Testing second-order perturbation theory for a linear rotor in an axial field

(a) A linear rotor has H = L² + V with V = −6 cos θ + (1/2) cos²θ, in units of its rotational constant. E₀ is its lowest energy with L_z = 2. Let C be the energy through second order in P = V. First order is too high and the second-order term is negative, which suggests E₀ ≥ C. Prove or refute this.
(b) As in (a), with V = −6 cos θ + 6 cos²θ.

Bounds are rounded outwards (lower ones down, upper ones up), and in the proof C is rounded towards E₀. Gaps and percentages come from the rounded numbers as printed.

(a) Writing ψ = f(θ) sin²θ e^(2iϕ) turns H into −∇² + V on f, where ∇²f = f″ + 5f′ cot θ, with weight sin⁵θ, and V gains the constant 6. With c = cos θ ∈ [−1, 1] and the constant 6 included, V = c²/2 − 6c + 6.

Without P = c²/2 − 6c the state is φ = 1, at energy 6. Averaging over the normalized measure, ⟨cⁿ⁺²⟩/⟨cⁿ⟩ = (n + 1)/(n + 7) and odd moments vanish, so ⟨c²⟩ = 1/7 and ⟨c⁴⟩ = 1/21. Then the first order is ⟨c²/2 − 6c⟩ = 1/14. The correction gφ solves −∇²g = −c²/2 + 6c + 1/14, and matching powers gives g = c − c²/28. The second order is
  ⟨g(P − 1/14)⟩ = ⟨−c⁴/56 + 5c³/7 − 2351c²/392 − c/14⟩ = −1/1176 − 2351/2744 = −1765/2058
so C = 6 + 1/14 − 1765/2058 = 5365/1029 < 5.2138.

For real W(θ), integrating ‖f′ + Wf‖² by parts gives H = A†A + U, with A = d/dθ + W and U = V + div W − W², where div W = W′ + 5W cot θ. As A†A ≥ 0, E₀ ≥ inf U, and a number lies under U if the difference can be written with no negative term. With W = (bc + a) sin θ, U = b²c⁴ + 2abc³ + (a² − b² + 7b + 1/2)c² + (−2ab + 6a − 6)c − a² − b + 6, and inf U is largest near a = 0.942 and b = −0.149. For W = (19/20 − 3c/20) sin θ,
  div W = −21c²/20 + 57c/10 + 3/20 and W² = −9c⁴/400 + 57c³/200 − 22c²/25 − 57c/200 + 361/400
  U = 9c⁴/400 − 57c³/200 + 33c²/100 − 3c/200 + 2099/400
  U − 131/25 = (3/400)(c − 1)² + c²(1 − c)(21/80 − 9c/400) + 3c²/50 ≥ 0
so E₀ ≥ 131/25 = 5.24. That exceeds C, so the claim is true here.

Upper bound. The mean energy of any trial state is at least E₀. Take f = 1 + c, so that f′ = −sin θ. Averaging over the normalized measure, ⟨cⁿ⁺²⟩/⟨cⁿ⟩ = (n + 1)/(n + 7) and odd moments vanish, so ⟨c²⟩ = 1/7 and ⟨c⁴⟩ = 1/21. Then
  norm = ⟨c² + 2c + 1⟩ = 1/7 + 1 = 8/7
  kinetic = ⟨−c² + 1⟩ = −1/7 + 1 = 6/7
  potential = ⟨c⁴/2 − 5c³ − 11c²/2 + 6c + 6⟩ = 1/42 − 11/14 + 6 = 110/21
and E₀ ≤ (6/7 + 110/21)/(8/7) = 16/3 < 5.3334.

A more flexible state does better. Take f = 1 + c + 3c²/8, so that f′ = (−3c/4 − 1) sin θ. With ⟨c⁶⟩ = 5/231 as well,
  norm = ⟨9c⁴/64 + 3c³/4 + 7c²/4 + 2c + 1⟩ = 3/448 + 1/4 + 1 = 563/448
  kinetic = ⟨−9c⁴/16 − 3c³/2 − 7c²/16 + 3c/2 + 1⟩ = −3/112 − 1/16 + 1 = 51/56
  potential = ⟨9c⁶/128 − 15c⁵/32 − 89c⁴/32 − 5c³ − c² + 6c + 6⟩ = 15/9856 − 89/672 − 1/7 + 6 = 169313/29568
and E₀ ≤ (51/56 + 169313/29568)/(563/448) < 5.2813.

So 5.2400 ≤ E₀ ≤ 5.2813, a gap of 0.38% of the height above the bottom of the well (10.8). Numerically (uncertified) E₀ ≈ 5.28034. On the same scale the lower bound misses it by 0.37%, and the upper bounds 5.3334 and 5.2813 by 0.49% and 0.0089%. C ≈ 5.21380 lies below the numerical E₀ by 0.62% of that scale.

(b) With c = cos θ ∈ [−1, 1] and the constant 6 included, V = 6c² − 6c + 6.

Without P = 6c² − 6c the state is φ = 1, at energy 6. Averaging over the normalized measure, ⟨cⁿ⁺²⟩/⟨cⁿ⟩ = (n + 1)/(n + 7) and odd moments vanish, so ⟨c²⟩ = 1/7 and ⟨c⁴⟩ = 1/21. Then the first order is ⟨6c² − 6c⟩ = 6/7. The correction gφ solves −∇²g = −6c² + 6c + 6/7, and matching powers gives g = c − 3c²/7. The second order is
  ⟨g(P − 6/7)⟩ = ⟨−18c⁴/7 + 60c³/7 − 276c²/49 − 6c/7⟩ = −6/49 − 276/343 = −318/343
so C = 6 + 6/7 − 318/343 = 2034/343 < 5.931.

With W = (bc + a) sin θ, U = b²c⁴ + 2abc³ + (a² − b² + 7b + 6)c² + (−2ab + 6a − 6)c − a² − b + 6, and inf U is largest near a = 0.788 and b = −0.764. For W = (4/5 − 19c/25) sin θ,
  div W = −133c²/25 + 24c/5 + 19/25 and W² = −361c⁴/625 + 152c³/125 − 39c²/625 − 152c/125 + 16/25
  U = 361c⁴/625 − 152c³/125 + 464c²/625 + 2c/125 + 153/25
  U − 3059/500 = (4/125)(c + 1/4)² + (361/625)c²(c − 20/19)² + 44c²/625 ≥ 0
so E₀ ≥ 3059/500 = 6.118. That exceeds C, so the claim is true here.

Upper bound. Take f = 1 + 3c/4, so that f′ = −(3/4) sin θ. Averaging over the normalized measure, ⟨cⁿ⁺²⟩/⟨cⁿ⟩ = (n + 1)/(n + 7) and odd moments vanish, so ⟨c²⟩ = 1/7 and ⟨c⁴⟩ = 1/21. Then
  norm = ⟨9c²/16 + 3c/2 + 1⟩ = 9/112 + 1 = 121/112
  kinetic = ⟨−9c²/16 + 9/16⟩ = −9/112 + 9/16 = 27/56
  potential = ⟨27c⁴/8 + 45c³/8 + 3c²/8 + 3c + 6⟩ = 9/56 + 3/56 + 6 = 87/14
and E₀ ≤ (27/56 + 87/14)/(121/112) = 750/121 < 6.199.

So 6.118 ≤ E₀ ≤ 6.199, a gap of 1.1% of the height above the bottom of the well (7.69). Numerically (uncertified) E₀ ≈ 6.1895. On the same scale the lower bound misses it by 0.93%, and the upper by 0.12%. C ≈ 5.9300 lies below the numerical E₀ by 3.4% of that scale.